Bose–Hubbard model on the chain at filling 1/2

Each site of the infinite chain holds any number of bosons, n = b†b. A site has 2 neighbours.
H = −Σ_⟨ij⟩ K_ij + Σ u_i, with K_ij = b_i†b_j + h.c. and u = 4n(n − 1).
Bound e, the lowest energy per site at mean density ⟨n⟩ = 1/2.

Bounds and percentage ranges are rounded outwards (lower ends down, upper ends up). Gaps and other percentages come from the printed numbers.

Anderson's bound writes H as a sum of overlapping cluster Hamiltonians h, each at least its lowest level. Single bonds need no chemical potential here. Each h conserves N = Σ n, so small N can be diagonalized (levels at or near the minimum are rounded down, to certified floors). For the tail of large N, h is bounded by a sum of one-site floors, since ±K_ij ≤ n_i + n_j.
A bond has h = −K₁₂ + ½(u₁ + u₂). On |1, 1⟩, |2, 0⟩ (symmetrized) it is [0, −2; −2, 4]. For N = 0…2 the lowest levels are 0, −1.0001, −0.828. For whole n the floor is 2n² − 3n ≥ 3n − 4 on each end, so h ≥ 3N − 8, which is at least 1 from N = 3 on. So e ≥ −1.0001 ≥ −1.001.

For the star of bonds around a site, let h be 0.53u + 0.38n at the centre, plus the mean of 0.47u + 0.37n − K over its 2 neighbours. For N = 0…3 the lowest levels are 0, −0.4313, −0.4304, 0.053. For whole n the floor is 2.12n² − 2.74n ≥ 2n − 2.62 on the centre and 0.94n² − 1.255n ≥ 2n − 2.75 on each of 2 tips, so h ≥ 2N − 8.12, which is at least −0.12 from N = 4 on. The stars add up to H with u replaced by u + 0.75n, so e ≥ −0.375 − 0.4313 ≥ −0.807.

Trial states bound e from above. The best Gutzwiller product of one-site states that was found has probabilities P(0), P(1), … ≈ 0.515, 0.471, 0.014, <0.001, … with |⟨b⟩| = 0.61. From its unrounded amplitudes, on-site energy 0.119 and hopping −0.747 give e ≤ −0.628. Products of clusters of 2 sites, holding 1/2 of the bonds, give −0.668. Matrix-product states of bond dimension 2, 4, 8 and 12 give −0.726, −0.737, −0.739 and −0.739.

In the table, a cluster's bonds first have equal weights within a class, each with its share of its ends. Then each u, n and bond gets its own weight. The chemical potential is optimized for every entry. Sectors up to the listed N are certified one by one, on symmetric states, which hold the lowest level by Perron–Frobenius. Gaps from the reweighted bounds to −0.739 are relative to T = 0.820, the size of the hopping energy in the matrix-product state.
clusters | sites | N ≤ | states in the largest sector | e ≥ (equal) | e ≥ (reweighted) | gap | seconds
bonds | 2 | 24 | 13 | −1.001 | −1.001 | 32% | 0.07
stars | 3 | 5 | 12 | −0.807 | −0.806 | 8.2% | 0.07
4 consecutive sites | 4 | 6 | 44 | −0.820 | −0.802 | 7.7% | 0.1
5 consecutive sites | 5 | 8 | 255 | −0.778 | −0.769 | 3.7% | 0.3
6 consecutive sites | 6 | 9 | 1001 | −0.786 | −0.767 | 3.4% | 0.6
7 consecutive sites | 7 | 10 | 4032 | −0.767 | −0.756 | 2.1% | 1
8 consecutive sites | 8 | 14 | 58200 | −0.772 | −0.755 | 2.0% | 39
9 consecutive sites | 9 | 13 | 101850 | −0.761 | −0.750 | 1.3% | 56

Once averaged over the lattice's symmetries, a state has the same ⟨n⟩, ⟨u⟩ and ⟨K⟩ throughout each class, and reweighting exploits that. The optimum of the equally weighted 9 consecutive sites has these uncertified averages:
part | averages | its best share of the class's u or K
α: 2 sites of degree 1 | ⟨n⟩ = 0.52, ⟨u⟩ = 0.057 | 0.03
β: 2 sites of degree 2 | ⟨n⟩ = 0.51, ⟨u⟩ = 0.080 | 0.14
γ: 2 sites of degree 2 | ⟨n⟩ = 0.49, ⟨u⟩ = 0.077 | 0.26
δ: 2 sites of degree 2 | ⟨n⟩ = 0.49, ⟨u⟩ = 0.077 | 0.37
ε: 1 site of degree 2 | ⟨n⟩ = 0.49, ⟨u⟩ = 0.077 | 0.20
2 bonds α–β | ⟨K⟩ = 0.93 | 0.08
2 bonds β–γ | ⟨K⟩ = 0.79 | 0.20
2 bonds γ–δ | ⟨K⟩ = 0.82 | 0.32
2 bonds δ–ε | ⟨K⟩ = 0.81 | 0.40
After reweighting, ⟨u⟩ = 0.079 on sites and ⟨K⟩ = 0.83 on bonds. Leaving the weights of n, of u or of the bonds unoptimized gives −0.754, −0.756 or −0.761. With all weights free, also making equivalent sites agree on every P(n) up to n = 4 adds nothing visible. At the reweighted optimum (−0.750) the 9-site cluster has N = 4 and 5 with weights 0.50 and 0.50, and P(n) ≈ 0.510, 0.480, 0.010, <0.001, … on a site of degree 2, against 0.510, 0.480, 0.010, <0.001, … in the matrix-product state. Thus −0.750 ≤ e ≤ −0.739, and the Gutzwiller bound is too high by 13% to 15% of T.

With the hopping scaled by s, using reweighted 7 consecutive sites:
s | e ≥ | Gutzwiller e ≤ | its largest |⟨b⟩|
1/4 | −0.171 | −0.133 | 0.53
1/2 | −0.356 | −0.282 | 0.56
3/4 | −0.551 | −0.448 | 0.59
5/4 | −0.968 | −0.821 | 0.63
3/2 | −1.185 | −1.023 | 0.64
2 | −1.633 | −1.449 | 0.66
As e is concave in s, the true hopping energy at s = 1 is at least (−1.185 + 0.739)/0.5 = −0.892 and at most (−0.739 + 0.356)/0.5 = −0.766.